Quantum Max Cut on a graph with 14 vertices and 23 edges

On 14 qubits, hᵢⱼ = (1 − SWAPᵢⱼ)/2 projects on a singlet. Bound the top eigenvalue λ of Σ hᵢⱼ over the 23 edges 1–2, 1–4, 2–3, 2–13, 3–4, 3–7, 4–5, 4–11, 5–6, 5–8, 6–7, 6–9, 6–14, 7–8, 7–9, 8–9, 8–14, 9–10, 10–11, 10–13, 11–12, 12–13, 13–14.

Bounds are rounded outwards (lower ones down, upper ones up). Percentages come from the printed bounds, and the share of λ that the matching achieves is rounded down.

Any state's score bounds λ from below. A maximum cut, {1,3,5,7,9,11,13,14} | {2,4,6,8,10,12}, misses 3–7, 7–9, 13–14, and scores 20/2 as a product state. Singlets on the matching 1–4, 2–13, 3–7, 5–8, 6–14, 9–10, 11–12 leave 1/4 on the other edges, and score 7 + 16/4 = 11.

From above, a star of d edges has Σh ≤ (d+1)/2, so the positive parts of 2⟨h⟩ − 1 form a fractional matching. Its dual, yᵢ + yⱼ ≥ 1 with y = 1/2 on every vertex, gives λ ≤ (23 + 7)/2 = 15.

Squares of Hermitian operators are nonnegative, and expand by h² = h and {hᵢⱼ, hᵢₖ} = (hᵢⱼ + hᵢₖ − hⱼₖ)/2. Images are under the 4 symmetries generated by (1 12)(2 11)(3 10)(4 13)(5 14)(7 9) and (6 8).
  (3 − 2(h₁,₂ + h₁,₄))² = 9 − 6(h₁,₂ + h₁,₄) − 2h₂,₄, weight 64, 2 images
  (8 − 5h₁,₂ − 4h₂,₃ − 3h₂,₁₃)² = 64 − 37.5h₁,₂ − 32h₂,₃ − 25.5h₂,₁₃ − 10h₁,₃ − 7.5h₁,₁₃ − 6h₃,₁₃, weight 15, 2 images
  (8 − 4h₂,₃ − 3h₃,₄ − 5h₃,₇)² = 64 − 32h₂,₃ − 25.5h₃,₄ − 37.5h₃,₇ − 6h₂,₄ − 10h₂,₇ − 7.5h₄,₇, weight 15, 2 images
  (5 − 2(h₁,₄ + h₃,₄ + h₄,₅ + h₄,₁₁))² = 25 − 10(h₁,₄ + h₃,₄ + h₄,₅ + h₄,₁₁) − 2(h₁,₃ + h₁,₅ + h₁,₁₁ + h₃,₅ + h₃,₁₁ + h₅,₁₁), weight 58, 2 images
  (2 − (h₄,₅ + h₅,₆ + h₅,₈))² = 4 − 2(h₄,₅ + h₅,₆ + h₅,₈) − 0.5(h₄,₆ + h₄,₈ + h₆,₈), weight 186, 2 images
  (5 − 2(h₅,₆ + h₆,₇ + h₆,₉ + h₆,₁₄))² = 25 − 10(h₅,₆ + h₆,₇ + h₆,₉ + h₆,₁₄) − 2(h₅,₇ + h₅,₉ + h₅,₁₄ + h₇,₉ + h₇,₁₄ + h₉,₁₄), weight 59, 2 images
  (8 − 4(h₃,₇ + h₇,₉) − 3(h₆,₇ + h₇,₈))² = 64 − 28(h₃,₇ + h₇,₉) − 22.5(h₆,₇ + h₇,₈) − 6(h₃,₆ + h₃,₈ + h₆,₉ + h₈,₉) − 8h₃,₉ − 4.5h₆,₈, weight 13, 2 images
The weighted sum is ≥ 0, with constant 2×64×9 + 2×15×64 + 2×15×64 + 2×58×25 + 2×186×4 + 2×59×25 + 2×13×64 = 13994. Dropping non-edges, each coefficient of −h should reach 962:
  1–2, 11–12: 64×6 + 15×37.5 = 946.5, short by 15.5 each
  1–4, 12–13: 64×6 + 58×10 = 964
  2–3, 10–11: 2×15×32 = 960, short by 2 each
  2–13, 4–11: 15×25.5 + 58×10 = 962.5
  3–4, 10–13: 15×25.5 + 58×10 = 962.5
  3–7, 9–10: 15×37.5 + 13×28 = 926.5, short by 35.5 each
  4–5, 13–14: 58×10 + 186×2 = 952, short by 10 each
  5–6, 5–8, 6–14, 8–14: 186×2 + 59×10 = 962
  6–7, 6–9, 7–8, 8–9: 59×10 + 13×22.5 + 13×6 = 960.5, short by 1.5 each
  7–9: 2×59×2 + 2×13×28 = 964
Since h ≤ 1, λ ≤ (13994 + 132)/962 < 14.6840.

Diagonalization certifies 13.4017 ≤ λ ≤ 13.4018. Measured from the lower end, the stars are 12% off and these squares 9.6%. At level k of a hierarchy, a semidefinite program finds the best sum of squares of degree-k polynomials in Paulis or swaps:
  Pauli level 1 (43 moments): λ ≤ 20.0818, 50% off
  swap level 1 (1210 moments, 0.7 s): λ ≤ 13.7779, 2.8% off
  Pauli level 2 (1210 moments, 2 s): λ ≤ 13.5424, 1.0% off

Uncertified ⟨h⟩ at swap level 1 (in brackets, the top eigenstate), for one edge of each symmetry class: 0.75 (0.72) on 1–2, 0.67 (0.67) on 1–4, 0.61 (0.61) on 2–3, 0.55 (0.56) on 2–13, 0.55 (0.56) on 3–4, 0.73 (0.70) on 3–7, 0.55 (0.45) on 4–5, 0.66 (0.68) on 5–6, 0.47 (0.40) on 6–7, 0.44 (0.53) on 7–9. The relaxation puts 4.008 on the 10 pairs within {1,2,3,4,7}, where a total spin ≥ 1/2 allows (5 − 1)(5 + 3)/8 = 4. That constraint with its symmetry images gains almost nothing.

By the printed squares alone, the matching achieves 11/14.6840 ≥ 74.9% of λ.